Four spins coupled to two boson modes

X and Z are Pauli matrices, a string is a product of them, and a₁ and a₂ annihilate bosons. Enclose the lowest eigenvalue E₀ of
  (a) H = −2Z₁Z₂ − Z₂Z₃ − 2X₁ − 4X₂ − 4X₃ − 3X₄ + 2a₁†a₁ + (a₁ + a₁†)(Z₁ + 2Z₂ + Z₃ + 2Z₄) + 4a₂†a₂ + (a₂ + a₂†)(Z₁ − Z₂ + 2Z₄)
  (b) H = −Z₁Z₂ − 2Z₂Z₃ − 4X₁ − 4X₂ − 2X₃ − 2X₄ + 4a₁†a₁ + (a₁ + a₁†)(Z₁ + Z₂ + 2Z₃ + Z₄) + a₂†a₂ + (a₂ + a₂†)(2Z₁ + Z₂ + 2Z₄)
  (c) H = −2Z₁Z₂ − 2Z₂Z₃ − 2X₁ − 2X₂ − X₃ − 4X₄ + 4a₁†a₁ + (a₁ + a₁†)(2Z₁ + Z₂ + Z₃ + Z₄) + 2a₂†a₂ + (a₂ + a₂†)(Z₁ − Z₂ + Z₄)

Bounds are rounded outwards (lower ones down, upper ones up). Percentages come from the rounded numbers as printed.

(a) A mode of frequency ω that couples to a spin operator Q has ωa†a + (a + a†)Q = ω(a + Q/ω)†(a + Q/ω) − Q²/ω. The first term is nonnegative, and is dropped. Here Q²/ω is
  (Z₁ + 2Z₂ + Z₃ + 2Z₄)²/2 = 5 + 2Z₁Z₂ + Z₁Z₃ + 2Z₁Z₄ + 2Z₂Z₃ + 4Z₂Z₄ + 2Z₃Z₄, for a₁
  (Z₁ − Z₂ + 2Z₄)²/4 = 3/2 − (1/2)Z₁Z₂ + Z₁Z₄ − Z₂Z₄, for a₂
so H ≥ −13/2 + K, with K = −(7/2)Z₁Z₂ − 3Z₂Z₃ − 2X₁ − 4X₂ − 4X₃ − 3X₄ − Z₁Z₃ − 3Z₁Z₄ − 3Z₂Z₄ − 2Z₃Z₄. On any set of mutually anticommuting strings P, Σ⟨P⟩² ≤ 1, because the operator Σ⟨P⟩P has the mean Σ⟨P⟩² and squares to that same number. These inequalities can be added with weights. The weighted sets
  5 × {Z₁Z₂, X₁}
  2 × {Z₁Z₂, X₂}
  2 × {X₃, Z₁Z₃}
  2 × {Z₂Z₃, X₂}
  4 × {Z₂Z₃, X₃}
  6 × {X₄, Z₁Z₄}
  5 × {X₂, Z₂Z₄}
  1 × {X₄, Z₂Z₄}
  4 × {X₃, Z₃Z₄}
add up to 7⟨Z₁Z₂⟩² + 6⟨Z₂Z₃⟩² + 5⟨X₁⟩² + 9⟨X₂⟩² + 10⟨X₃⟩² + 7⟨X₄⟩² + 2⟨Z₁Z₃⟩² + 6⟨Z₁Z₄⟩² + 6⟨Z₂Z₄⟩² + 4⟨Z₃Z₄⟩² ≤ 31. By Cauchy–Schwarz, with each squared coupling divided by its coefficient in that sum,
  ⟨K⟩² ≤ 31·((49/4)/7 + 9/6 + 4/5 + 16/9 + 16/10 + 9/7 + 1/2 + 9/6 + 9/6 + 4/4) = 516119/1260,
so E₀ ≥ −26.7391.

For an upper bound, give the spins (⟨Z⟩, ⟨X⟩) = (−0.96, 0.28), (−0.96, 0.28), (−0.8, 0.6), (−0.96, 0.28), so that ⟨Q⟩ is −5.6 for a₁ and −1.92 for a₂. A coherent state with a = −⟨Q⟩/ω adds −⟨Q⟩²/ω, and ⟨H⟩ = −2·(−0.96)·(−0.96) − (−0.96)·(−0.8) − 2·0.28 − 4·0.28 − 4·0.6 − 3·0.28 − 0.5·31.36 − 0.25·3.6864 = −24.1328.

Hence −26.7391 ≤ E₀ ≤ −24.1328, a gap of 11% of the trial energy's depth below the mean over all spin states with no bosons (at 0).

(b) Here Q²/ω is
  (Z₁ + Z₂ + 2Z₃ + Z₄)²/4 = 7/4 + (1/2)Z₁Z₂ + Z₁Z₃ + (1/2)Z₁Z₄ + Z₂Z₃ + (1/2)Z₂Z₄ + Z₃Z₄, for a₁
  (2Z₁ + Z₂ + 2Z₄)²/1 = 9 + 4Z₁Z₂ + 8Z₁Z₄ + 4Z₂Z₄, for a₂
so H ≥ −43/4 + K, with K = −(11/2)Z₁Z₂ − 3Z₂Z₃ − 4X₁ − 4X₂ − 2X₃ − 2X₄ − Z₁Z₃ − (17/2)Z₁Z₄ − (9/2)Z₂Z₄ − Z₃Z₄. The weighted sets
  3 × {Z₁Z₂, X₁}
  2 × {Z₁Z₂, X₂}
  1 × {X₃, Z₁Z₃}
  1 × {Z₂Z₃, X₂}
  2 × {Z₂Z₃, X₃}
  4 × {X₁, Z₁Z₄}
  4 × {X₄, Z₁Z₄}
  4 × {X₂, Z₂Z₄}
  1 × {X₃, Z₃Z₄}
add up to 5⟨Z₁Z₂⟩² + 3⟨Z₂Z₃⟩² + 7⟨X₁⟩² + 7⟨X₂⟩² + 4⟨X₃⟩² + 4⟨X₄⟩² + ⟨Z₁Z₃⟩² + 8⟨Z₁Z₄⟩² + 4⟨Z₂Z₄⟩² + ⟨Z₃Z₄⟩² ≤ 22. By Cauchy–Schwarz,
  ⟨K⟩² ≤ 22·((121/4)/5 + 9/3 + 16/7 + 16/7 + 4/4 + 4/4 + 1 + (289/4)/8 + (81/4)/4 + 1) = 390731/560,
so E₀ ≥ −37.1647.

For an upper bound, give the spins (⟨Z⟩, ⟨X⟩) = (0.96, 0.28), (0.96, 0.28), (0.96, 0.28), (1, 0), so that ⟨Q⟩ is 4.84 for a₁ and 4.88 for a₂. Then ⟨H⟩ = −0.96·0.96 − 2·0.96·0.96 − 4·0.28 − 4·0.28 − 2·0.28 − 0.25·23.4256 − 23.8144 = −35.2356.

Hence −37.1647 ≤ E₀ ≤ −35.2356, a gap of 5.5% of the trial energy's depth below the mean over all spin states with no bosons (at 0).

(c) Here Q²/ω is
  (2Z₁ + Z₂ + Z₃ + Z₄)²/4 = 7/4 + Z₁Z₂ + Z₁Z₃ + Z₁Z₄ + (1/2)Z₂Z₃ + (1/2)Z₂Z₄ + (1/2)Z₃Z₄, for a₁
  (Z₁ − Z₂ + Z₄)²/2 = 3/2 − Z₁Z₂ + Z₁Z₄ − Z₂Z₄, for a₂
so H ≥ −13/4 + K, with K = −2Z₁Z₂ − (5/2)Z₂Z₃ − 2X₁ − 2X₂ − X₃ − 4X₄ − Z₁Z₃ − 2Z₁Z₄ + (1/2)Z₂Z₄ − (1/2)Z₃Z₄. The weighted sets
  6 × {Z₁Z₂, X₁}
  1 × {X₁, Z₁Z₃}
  2 × {X₃, Z₁Z₃}
  7 × {Z₂Z₃, X₂}
  1 × {Z₂Z₃, X₃}
  8 × {X₄, Z₁Z₄}
  2 × {X₄, Z₂Z₄}
  2 × {X₄, Z₃Z₄}
add up to 6⟨Z₁Z₂⟩² + 8⟨Z₂Z₃⟩² + 7⟨X₁⟩² + 7⟨X₂⟩² + 3⟨X₃⟩² + 12⟨X₄⟩² + 3⟨Z₁Z₃⟩² + 8⟨Z₁Z₄⟩² + 2⟨Z₂Z₄⟩² + 2⟨Z₃Z₄⟩² ≤ 29. By Cauchy–Schwarz,
  ⟨K⟩² ≤ 29·(4/6 + (25/4)/8 + 4/7 + 4/7 + 1/3 + 16/12 + 1/3 + 4/8 + (1/4)/2 + (1/4)/2) = 104081/672,
so E₀ ≥ −15.6952.

For an upper bound, give the spins (⟨Z⟩, ⟨X⟩) = (0.96, 0.28), (0.96, 0.28), (0.96, 0.28), (0.6, 0.8), so that ⟨Q⟩ is 4.44 for a₁ and 0.6 for a₂. Then ⟨H⟩ = −2·0.96·0.96 − 2·0.96·0.96 − 2·0.28 − 2·0.28 − 0.28 − 4·0.8 − 0.25·19.7136 − 0.5·0.36 = −13.3948.

Hence −15.6952 ≤ E₀ ≤ −13.3948, a gap of 17% of the trial energy's depth below the mean over all spin states with no bosons (at 0).